A one-dimensional cluster A₂BC with contact forces

The real line holds two bosons A of mass 9, one particle B of mass 5 and one particle C of mass 5. H = Σpᵢ²/2mᵢ + Σgᵢⱼδ(xᵢ − xⱼ) over six pairs (ħ = 1), where g(AA) = −3, g(AB) = −2, g(AC) = −3 and g(BC) = 0. Is A₂BC stable, and where is the bottom E of its spectrum?

Decimal bounds, including those on the margin of stability, are rounded outwards (lower ones down, upper ones up). Percentages come from the printed bounds.

A pair of reduced mass μ has the cusp exp(−κ|x|), with κ = −μg: κ(AA) = 3 × 9/2 = 27/2, κ(AB) = 2 × 45/14 = 45/7, κ(AC) = 3 × 45/14 = 135/14 and κ(BC) = 0 × 5/2 = 0. So A₂ is bound at −½ × 27/2 × 3 = −81/4, AB is bound at −½ × 45/7 × 2 = −45/7 and AC is bound at −½ × 135/14 × 3 = −405/28.

Hall–Post: the internal kinetic energy is the sum of the pairs' relative ones with weights (mᵢ + mⱼ)/28, and each weight divides that pair's energy. That gives E ≥ −(81/4)/(9/14) − 2 × (45/7)/(1/2) − 2 × (405/28)/(1/2) = −1611/14 ≥ −115.0715.

Barta: E is at least the least Hψ/ψ of any positive ψ. The product ψ of the six cusps cancels every δ, and decays in each gap at the rate a = Σκ of the pairs spanning it. With vᵢ = −∂ᵢ ln ψ/mᵢ, the six orderings up to reflection have
ordering | a | v | Hψ/ψ = −Σ½mv² | probability
AABC | 207/7, 225/7, 135/7 | −23/7, −2/7, 18/7, 27/7 | −4761/98 − 18/49 − 810/49 − 3645/98 = −5031/49 | 0.1187
AACB | 207/7, 225/7, 90/7 | −23/7, −2/7, 27/7, 18/7 | −4761/98 − 18/49 − 3645/98 − 810/49 = −5031/49 | 0.1780
ABAC | 207/7, 207/7, 135/7 | −23/7, 0, 8/7, 27/7 | −4761/98 − 288/49 − 3645/98 = −4491/49 | 0.1290
ABCA | 207/7, 207/7, 207/7 | −23/7, 0, 0, 23/7 | −4761/98 − 4761/98 = −4761/49 | 0.0841
ACAB | 207/7, 207/7, 90/7 | −23/7, 0, 13/7, 18/7 | −4761/98 − 1521/98 − 810/49 = −3951/49 | 0.1935
BAAC | 90/7, 207/7, 135/7 | −18/7, −13/7, 8/7, 27/7 | −810/49 − 1521/98 − 288/49 − 3645/98 = −3681/49 | 0.2967
The least value, in AABC and AACB, proves E ≥ −5031/49 ≥ −102.6735. The probabilities go as 1/Πa, and averaging with their unrounded values gives E ≤ −157527/1783 ≤ −88.3494.

The v need not be a gradient. Squaring ∂ᵢ + mᵢvᵢ proves E ≥ −max Σ½mv² whenever the separation speeds of two neighbours, before and after their exchange, add up to at least −2g: 6 for AA, 4 for AB, 6 for AC and 0 for BC. The optimum rounds to this, with v reversed and negated in mirror images.
ordering | v | Σ½mv²
AABC | −3.13, −0.13, 2.42, 3.47 | 88.90535
AACB | −3.13, −0.13, 3.47, 2.42 | 88.90535
ABAC | −3.15, −0.31, 1.14, 3.92 | 89.1557
ABCA | −3.12, −0.05, −0.05, 3.17 | 89.03735
ACAB | −3.34, −0.43, 1.97, 2.9 | 89.1515
BAAC | −3, −1.84, 1.16, 4.25 | 88.94665
In BAAC, for instance, BA has 1.16 + 2.84 = 4 with ABAC, AA has 2 × 3 = 6 and AC has 3.09 + 2.91 = 6 with BACA. Hence E ≥ −89.1557.

For an upper bound, let the rate in a gap depend freely on the two groups that it separates: a = 29.1 for A–ABC, 13.8 for B–A₂C, 19.8 for C–A₂B, 31.1 for A₂–BC and 30.4 for AB–AC.
ordering | probability | v | Σ½mv² | contacts Σga
AABC | 0.1286 | −97/30, −2/9, 2.26, 3.96 | 99.24 | −87.3 − 62.2 = −149.5
AACB | 0.1844 | −97/30, −2/9, 3.46, 2.76 | 96.24 | −87.3 − 93.3 = −180.6
ABAC | 0.1315 | −97/30, −0.26, 53/45, 3.96 | 92.66 | −58.2 − 60.8 − 59.4 = −178.4
ABCA | 0.0895 | −97/30, −0.26, 0.26, 97/30 | 94.43 | −58.2 − 87.3 = −145.5
ACAB | 0.1887 | −97/30, −0.26, 83/45, 2.76 | 81.57 | −87.3 − 91.2 − 27.6 = −206.1
BAAC | 0.2773 | −2.76, −83/45, 53/45, 3.96 | 79.80 | −27.6 − 91.2 − 59.4 = −178.2
The unrounded entries give E ≤ −88.6531, and sums of 3, 8 and 24 such functions, with identical particles told apart and then symmetrized, give −88.7139, −88.7850 and −88.7957 (0.65 s).

Against E ≤ −88.7957, relative gaps are 30% for Hall–Post, 16% for Barta and 0.24% for the unrounded v, whose bound is −89.0065 (10 ms). Uncertified, the optimum's multipliers (and the trial state) give probability 0.255 (0.267) to BAAC, 0.197 (0.189) to AACB and 0.181 (0.187) to ACAB, the trial state's three likeliest orderings, while ⟨δ⟩ is 17.54 (17.53) for AA, 10.51 (10.47) for AB, 13.90 (13.85) for AC and 7.41 (7.66) for BC.

The same bound on the fragments gives thresholds of at least −65.4069 for B + A₂C, at least −42.0547 for C + A₂B, at least −21.5056 for A + ABC, −585/28 for AB + AC and −81/4 for A₂ + BC. So A₂BC is stable, by at least 23.3888, or about 26% of |E|.